Quantum Max Cut on a graph with 6 vertices and 8 edges

On 6 qubits, hᵢⱼ = (1 − SWAPᵢⱼ)/2 projects on a singlet. Bound the top eigenvalue λ of Σ hᵢⱼ over the 8 edges 1–2, 1–6, 2–3, 3–4, 3–5, 4–5, 4–6, 5–6.

Bounds are rounded outwards (lower ones down, upper ones up). Percentages come from the printed bounds, and the share of λ that the matching achieves is rounded down.

Any state's score bounds λ from below. A maximum cut, {1,3,6} | {2,4,5}, misses 1–6, 4–5, and scores 6/2 as a product state. Singlets on the matching 1–2, 3–5, 4–6 leave 1/4 on the other edges, and score 3 + 5/4 = 4.25.

From above, a star of d edges has Σh ≤ (d+1)/2, so the positive parts of 2⟨h⟩ − 1 form a fractional matching. Its dual, yᵢ + yⱼ ≥ 1 with y = 1/2 on every vertex, gives λ ≤ (8 + 3)/2 = 5.5.

Squares of Hermitian operators are nonnegative, and expand by h² = h and {hᵢⱼ, hᵢₖ} = (hᵢⱼ + hᵢₖ − hⱼₖ)/2. Images are under the 4 symmetries generated by (4 5) and (1 2)(3 6).
  (9 − 7h₁₂ − 5h₁₆)² = 81 − 59.5h₁₂ − 47.5h₁₆ − 17.5h₂₆, weight 1, 2 images
  (9 − 4h₁₆ − 5(h₄₆ + h₅₆))² = 81 − 36h₁₆ − 42.5(h₄₆ + h₅₆) − 10(h₁₄ + h₁₅) − 12.5h₄₅, weight 2, 2 images
  (3 − 2(h₃₄ + h₃₅ + h₄₅))² = 9 − 6(h₃₄ + h₃₅ + h₄₅), weight 6, 2 images
The weighted sum is ≥ 0, with constant 2×81 + 2×2×81 + 2×6×9 = 594. Dropping non-edges, each coefficient of −h should reach 121:
  1–2: 2×59.5 = 119, short by 2
  1–6, 2–3: 47.5 + 2×36 = 119.5, short by 1.5 each
  3–4, 3–5, 4–6, 5–6: 2×42.5 + 6×6 = 121
  4–5: 2×2×12.5 + 2×6×6 = 122
Since h ≤ 1, λ ≤ (594 + 5)/121 < 4.9505.

Diagonalization certifies 4.58113 ≤ λ ≤ 4.58114. Measured from the lower end, the stars are 20% off and these squares 8.1%. At level k of a hierarchy, a semidefinite program finds the best sum of squares of degree-k polynomials in Paulis or swaps:
  Pauli level 1 (7 moments): λ ≤ 5.6214, 23% off
  swap level 1 (24 moments): λ ≤ 4.6082, 0.59% off
  Pauli level 2 (24 moments): λ ≤ 4.58128, 0.0033% off
  swap level 2 (31 moments, 0.1 s): λ ≤ 4.58114, <0.001% off

Uncertified ⟨h⟩ at swap level 1 (in brackets, the top eigenstate), for one edge of each symmetry class: 0.89 (0.97) on 1–2, 0.44 (0.33) on 1–6, 0.67 (0.74) on 3–4, 0.15 (0.00) on 4–5.

Total spin 3 scores 0. For each lower total spin S, the top eigenvalue, and its bound from swap level 1 with ⟨hS²⟩ = S(S+1)⟨h⟩ imposed:
  S = 2, irrep [5,1], dimension 6 − 1 = 5: x/2 ≈ 2.366, where x² − 6x + 6 = 0; bound 2.367
  S = 1, irrep [4,2], dimension 15 − 6 = 9: x/2 ≈ 4.039, where x⁴ − 20x³ + 140x² − 400x + 380 = 0; bound 4.056
  S = 0, irrep [3,3], dimension 20 − 15 = 5: x/2 ≈ 4.581, where x² − 12x + 26 = 0; bound 4.586
Only S = 0 has a bound reaching λ.

By the printed squares alone, the matching achieves 4.25/4.9505 ≥ 85.8% of λ.